Six particles with a Gaussian well in two dimensions: the lowest level of each permutation symmetry

Six particles of equal mass move in the two-dimensional continuum at zero total momentum, with H = Σpᵢ²/2m + Σv(rᵢⱼ) over 15 pairs and v(r) = −20 exp(−r²). Units are ħ = m = 1. Functions of their positions are sorted by Young diagrams, from the symmetric [6] to the antisymmetric [1,1,1,1,1,1]. Bound the bottom E of the spectrum for each diagram. Which orderings follow?

Bounds and ranges are rounded outwards (lower ends down, upper ends up). Gaps come from the printed numbers.

Pairs. At zero total momentum H is the sum over pairs of ap² + v with a = 2/6 (Hall–Post), so an even pair is above that operator's lowest even level, and an odd pair above its lowest odd one (0 if there is none). These are at least −15.18 and −10.72. On average, even pairs outnumber odd ones by the diagram's content, Σ(column − row).
Stars. H is also half the sum, over each choice of a central particle, of the others moving independently around it in ap² + v with a = 1/5 (Lévy-Leblond). They must fill its levels as if each column of the diagram were one kind of fermion. Let Fₙ be the sum of the lowest n states; labels such as 1p count the levels within a partial wave. A column of length n then contributes [(6 − n)Fₙ + nFₙ₋₁]/2. The lowest states are at or above −16.21 (1s), −12.62 (1p ×2), −9.48 (2s) and −9.27 (1d ×2).
diagram | content | even, odd pairs | pairs: E ≥
[6] | 15 | 15, 0 | −227.7
[5,1] | 9 | 12, 3 | −214.4
[4,2] | 5 | 10, 5 | −205.4
[4,1,1] | 3 | 9, 6 | −201.0
[3,3] | 3 | 9, 6 | −201.0
[3,2,1] | 0 | 7.5, 7.5 | −194.3
[3,1,1,1] | −3 | 6, 9 | −187.6
[2,2,2] | −3 | 6, 9 | −187.6
[2,2,1,1] | −5 | 5, 10 | −183.1
[2,1,1,1,1] | −9 | 3, 12 | −174.2
[1,1,1,1,1,1] | −15 | 0, 15 | −160.8
Stars beat pairs for none of these; for [1,1,1,1,1,1] they give 3 F₅ ≥ −180.6.

Upper bounds come from one determinant for each column, a product that has exactly that symmetry because the columns fill nested sets of oscillator orbitals, the lowest being exp(−r²/2s), filled in the order x, y, xx, xy, …. With Q quanta, their internal kinetic energy is (Q + 5)/2s, and their potential energy is a sum of Talmi integrals Iₖ, the means of v in the densities r²ᵏ exp(−r²/2s). As v is concave in r², any tangent α + λr² lies above it, and that solvable problem bounds E from the same side (envelope theory). The gap to the best lower bound is relative to the size of the lower bound.
diagram | Q | ⟨V⟩ | s | E ≤ | envelope: E ≤ | gap
[6] | 0 | 15I₀ | 0.0741 | −227.5 | −225.0 | 0.088%
[5,1] | 1 | 12I₀ + 3I₁ | 0.0761 | −214.0 | −210.7 | 0.19%
[4,2] | 2 | (39/4)I₀ + (9/2)I₁ + (3/4)I₂ | 0.078 | −200.8 | −196.6 | 2.2%
[4,1,1] | 2 | 9I₀ + 6I₁ | 0.0776 | −200.6 | −196.6 | 0.20%
[3,3] | 3 | (33/4)I₀ + (9/2)I₁ + (9/4)I₂ | 0.08 | −187.9 | −182.7 | 6.5%
[3,2,1] | 3 | 7I₀ + 7I₁ + I₂ | 0.0794 | −187.5 | −182.7 | 3.5%
[3,1,1,1] | 4 | (23/4)I₀ + (35/4)I₁ − (7/4)I₂ + (9/4)I₃ | 0.0821 | −175.4 | −169.0 | 6.5%
[2,2,2] | 4 | 5I₀ + 8I₁ + 2I₂ | 0.0809 | −174.4 | −169.0 | 7.0%
[2,2,1,1] | 5 | (69/16)I₀ + (153/16)I₁ − (33/16)I₂ + (51/16)I₃ | 0.084 | −162.8 | −155.5 | 11%
[2,1,1,1,1] | 6 | (21/8)I₀ + (93/8)I₁ − (33/8)I₂ + (39/8)I₃ | 0.0859 | −150.5 | −142.3 | 14%
[1,1,1,1,1,1] | 8 | 15I₁ − 9I₂ + 9I₃ | 0.09 | −126.5 | −116.6 | 21%

What follows. The bounds order 44 of the 55 pairs of diagrams, through chains of these steps: [6] is below [5,1]; [5,1] is below [4,2], [4,1,1] and [3,3]; [4,2] and [4,1,1] are below [3,2,1], [3,1,1,1] and [2,2,2]; [3,3] is below [3,1,1,1], [2,2,2] and [2,2,1,1]; [3,2,1] is below [2,2,1,1] and [2,1,1,1,1]; [3,1,1,1] and [2,2,2] are below [2,1,1,1,1] and [1,1,1,1,1,1]; and more. The step from [6] to [5,1] costs between 13.10 and 13.70.